Local-energy lower bounds in the ¹S sector of (μ⁻, μ⁻, K⁺)

Particles 1 and 2 are muons of mass 1, and 3 is a kaon of mass 4.672, idealized as nonrelativistic point charges in continuous space. With ħ, e and the muon's mass set to 1,
H = p₁²/2 + p₂²/2 + p₃²/9.344 − 1/r₁ − 1/r₂ + 1/r₁₂,
where r₁ and r₂ are measured from particle 3 and p₃ = −p₁ − p₂.
The ¹S sector has L = 0, even parity and symmetry in the positions of 1 and 2. Its continuum starts at E∞ = −0.41184767…, the 1s energy of (μ⁻, K⁺), whose reduced mass is about 0.8237. Bound the bottom E₁ of its spectrum from below without knowing any higher level, with gaps relative to |E∞|.

Bounds and the final range are rounded outwards (lower ends down, upper ends up). Gaps come from the printed numbers.

Barta's inequality. Take φ = exp(−S), which needn't be normalizable. Writing ψ = φf gives ⟨H⟩ = ∫ |φ|² Σᵢ|∇ᵢf|²/(2mᵢ) + ⟨Hφ/φ⟩, so E₁ is at least the infimum of the local energy Hφ/φ = V + Σᵢ(ΔᵢS − |∇ᵢS|²)/(2mᵢ). The poles of the potential V cancel if S's slope in each distance is exactly that pair's reduced mass times its attraction, here (584/709) × 1 and −0.5 × 1. That gives S₀ ≈ 0.823695r₁ + 0.823695r₂ − 0.5r₁₂ and, with θᵢ the angle at particle i,
Hφ/φ ≈ −1.074 + 0.412 cos θ₁ + 0.412 cos θ₂ − 0.145 cos θ₃.
This is least on a straight line, since a stationary triangle would need all three cosines' coefficients to share a strict sign. With particle 1, 2 or 3 in the middle it is −1.219, −1.219 or −0.105, so E₁ ≥ −1.22. Dropping the repulsion and p₃² gives −1, which is better. From above, 154 Hylleraas terms give E₁ ≤ −0.43133.

Cubic corrections. Take S = S₀ + P/(ℓ² + r₁² + r₂²) with ℓ = 4, where the cubic P leaves those slopes unchanged wherever two particles meet. Hφ/φ is concave in P, so the best P solves a convex problem. Its terms were dropped one at a time, always the one least missed on a sample of triangles. The table admits them in the reverse order, and gives the best bound so far:
term added | E₁ ≥ | gap/|E∞|
(r₁ + r₂)(r₁r₂ − r₁₂²) | −1.22 | 1.9
r₁₂² | −0.932 | 1.2
(r₁³ + r₂³) | −0.761 | 0.80
r₁₂³ | −0.744 | 0.76
[r₁r₂(r₁ + r₂ − r₁₂) + r₁₂(r₁² + r₂²)/2] | −0.666 | 0.57
(r₁² + r₂²) | −0.633 | 0.49
With all the terms, ℓ = 0.8 gives −0.725, ℓ = 2 gives −0.661 and ℓ = 10 gives −0.772.

Certificates. Clearing denominators turns Hφ/φ − E into a polynomial of degree 11, and its Bernstein coefficients are checked to be nonnegative on boxes of size and shape that cover all triangles, however large. With P's coefficients rounded, which can cost a little,
P = 1.1r₁₂² − 0.27(r₁ + r₂)(r₁r₂ − r₁₂²) proves E₁ ≥ −0.94;
P = 1.6r₁₂² − 0.34(r₁³ + r₂³) − 0.11(r₁ + r₂)(r₁r₂ − r₁₂²) proves E₁ ≥ −0.772;
P = 0.882(r₁² + r₂²) + 1.13r₁₂² − 0.667(r₁³ + r₂³) − 0.339r₁₂³ − 0.532(r₁ + r₂)(r₁r₂ − r₁₂²) + 0.585[r₁r₂(r₁ + r₂ − r₁₂) + r₁₂(r₁² + r₂²)/2] proves E₁ ≥ −0.633. On a few triangles, the local energy of S₀ compares as follows with that for the last P, whose three parts use the unrounded slopes:
r₁, r₂, r₁₂ | Hφ/φ for S₀ | S's three slopes | V | terms linear in S | quadratic term | Hφ/φ
1, 2, 3 | −0.10 | 0.909, 0.799, −0.143 | −1.17 | 1.46 | −0.51 | −0.22
1, 5, 4 | −1.22 | 0.834, 0.244, 0.0472 | −0.95 | 1.05 | −0.48 | −0.38
2, 3, 4 | −0.39 | 0.779, 0.576, −0.00550 | −0.58 | 0.53 | −0.54 | −0.59
2, 10, 10 | −0.64 | 0.893, 0.112, 0.0608 | −0.50 | 0.54 | −0.51 | −0.47
3, 4, 5 | −0.50 | 0.653, 0.433, 0.0709 | −0.38 | 0.25 | −0.43 | −0.56
4, 5, 1 | −1.22 | 0.629, 0.402, −0.305 | 0.55 | −0.26 | −0.55 | −0.26

What holds the cubic bound down at ℓ = 4. The dual optimum (uncertified) is a distribution over the triangles where Hφ/φ is least, here with r₁ ≤ r₂. Each row merges nearby triangles and shows the heaviest:
weight | r₁, r₂, r₁₂
53% | 2.91, 2.91, 5.10
23% | 1.00, 1.00, ≈ 0 (flat)
15% | infinitely large, as ≈ 0 : 1.00 : 1.00 (flat)
6% | ≈ 0, 2.45, 2.45 (flat)
3% | infinitely large, as 1.00 : 1.00 : ≈ 0 (flat)
< 1% | all others

Higher degrees. Take S = S₀ + P/(ℓ² + r₁² + r₂²)ⁿ, with P of degree 2n + 1 and ℓ from a coarse scan:
n | coefficients | ℓ | E₁ ≥ | gap/|E∞| | seconds
1 | 6 | 4 | −0.633 | 0.49 | 0.6
2 | 23 | 4 | −0.4689 | 0.091 | 2
3 | 55 | 3 | −0.43952 | 0.020 | 10
4 | 106 | 3 | −0.43302 | 0.0041 | 40
So −0.43302 ≤ E₁ ≤ −0.43133. The binding energy lies between 0.01948 and 0.02118.